Spectral gap of a quantum graph with ten vertices and 15 wires

The wires are AB, AC, AD, BE, BG, BJ, CE, CF, CG, DG, DI, EH, FI, FJ, IJ of length 1. The Hamiltonian is −d²/dx², with ψ continuous and outgoing slopes that add up to zero at each vertex, so λ₁ = 0. Bound the gap λ₂. Does an extra wire raise it or lower it?

Bounds are rounded outwards (lower ones down, upper ones up). Percentages and ratios come from the printed bounds.

Cutting EH disconnects the graph, so rearrangement compares it only with an interval of the same length 15 (Nicaise): λ₂ ≥ π²/225 ≥ 0.0438.

From above, take ψ linear on each wire, with A = 0, B = 1, C = 1, D = −2, E = 5, F = −3, G = 0, H = 8, I = −4, J = −3.

wire | ℓ | ∫ψ′² | ∫ψ | ∫ψ²
AB | 1 | 1 | 1/2 | 1/3
AC | 1 | 1 | 1/2 | 1/3
AD | 1 | 4 | −1 | 4/3
BE | 1 | 16 | 3 | 31/3
BG | 1 | 1 | 1/2 | 1/3
BJ | 1 | 16 | −1 | 7/3
CE | 1 | 16 | 3 | 31/3
CF | 1 | 16 | −1 | 7/3
CG | 1 | 1 | 1/2 | 1/3
DG | 1 | 4 | −1 | 4/3
DI | 1 | 4 | −3 | 28/3
EH | 1 | 9 | 13/2 | 43
FI | 1 | 1 | −7/2 | 37/3
FJ | 1 | 0 | −3 | 9
IJ | 1 | 1 | −7/2 | 37/3
all | 15 | 91 | −5/2 | 346/3

With its mean removed, λ₂ ≤ 91/(346/3 − (−5/2)²/15) = 156/197 ≤ 0.7919.

On all such functions, ∫ψ′² − 0.78∫ψ² has the diagonal (2.22, 2.96, 2.96, 2.22, 2.22, 2.22, 2.22, 0.74, 2.22, 2.22) and the off-diagonals −1.13 for ℓ = 1. Of its pivots 2.22, 2.38, 2.25, 1.28, 0.405, −0.480, 77.1, 0.366, 1.03, 0.139, one is negative, so these functions' gap exceeds 0.78. The rest of a general ψ vanishes at the vertices, adds its energy without a cross term, and costs at least π². By Cauchy–Schwarz, 1/λ₂ ≤ 1/0.78 + 1/π², so λ₂ ≥ 0.7228. Dividing the wires into equal elements, the same two arguments give:

length | nodes | lower | upper | width/upper | time
1 | 10 | 0.731 | 0.791 | 7.6% | 2 ms
1/2 | 25 | 0.740 | 0.756 | 2.1% | 2 ms
1/4 | 55 | 0.7428 | 0.7464 | 0.48% | 4 ms
1/8 | 115 | 0.74329 | 0.74417 | 0.12% | 10 ms

On a wire of length ℓ, a solution of energy k² is fixed by its end values, which allows an exact count. The number of levels below k² is Σ⌊kℓ/π⌋ plus the number of negative Gaussian pivots of the vertex matrix with diagonal Σ cot kℓ and off-diagonals −1/sin kℓ.

Here every kℓ is below π, so only the pivots count.

k | pivots, A to J | count
0.86223 | 2.57, 2.75, 2.59, 1.46, 0.402, −1.15, 52.9, 0.412, 1.15, 0.00014 | 1
0.86224 | 2.57, 2.75, 2.59, 1.46, 0.401, −1.16, 52.9, 0.411, 1.15, −0.00017 | 2

The count alone gives 0.743440 ≤ λ₂ ≤ 0.743458, and its lower bound is 17 times the first one.

An extra wire adds both a connection and some length. The same count is repeated for four of the 45 pairs of vertices, starting where the trial ψ differs most.

added | ℓ | trial ψ at its vertices | new λ₂ ≥ | new λ₂ ≤ | change of midpoint
HI | 1 | 8, −4 | 1.0180 | 1.0181 | +37%
HI | 3 | 8, −4 | 0.54625 | 0.54626 | −27%
HI | 8 | 8, −4 | 0.15870 | 0.15871 | −79%
AE | 1 | 0, 5 | 0.76747 | 0.76748 | +3.2%
AE | 3 | 0, 5 | 0.57760 | 0.57761 | −22%
AE | 8 | 0, 5 | 0.18347 | 0.18348 | −75%
AF | 1 | 0, −3 | 0.76004 | 0.76005 | +2.2%
AF | 3 | 0, −3 | 0.67420 | 0.67422 | −9.3%
AF | 8 | 0, −3 | 0.19130 | 0.19131 | −74%
BG | 1 | 1, 0 | 0.74297 | 0.74298 | −0.06%
BG | 3 | 1, 0 | 0.69621 | 0.69622 | −6.4%
BG | 8 | 1, 0 | 0.18916 | 0.18917 | −75%

Among these, the largest rise is 37%, for HI of length 1, and the largest fall is 79%, for HI of length 8.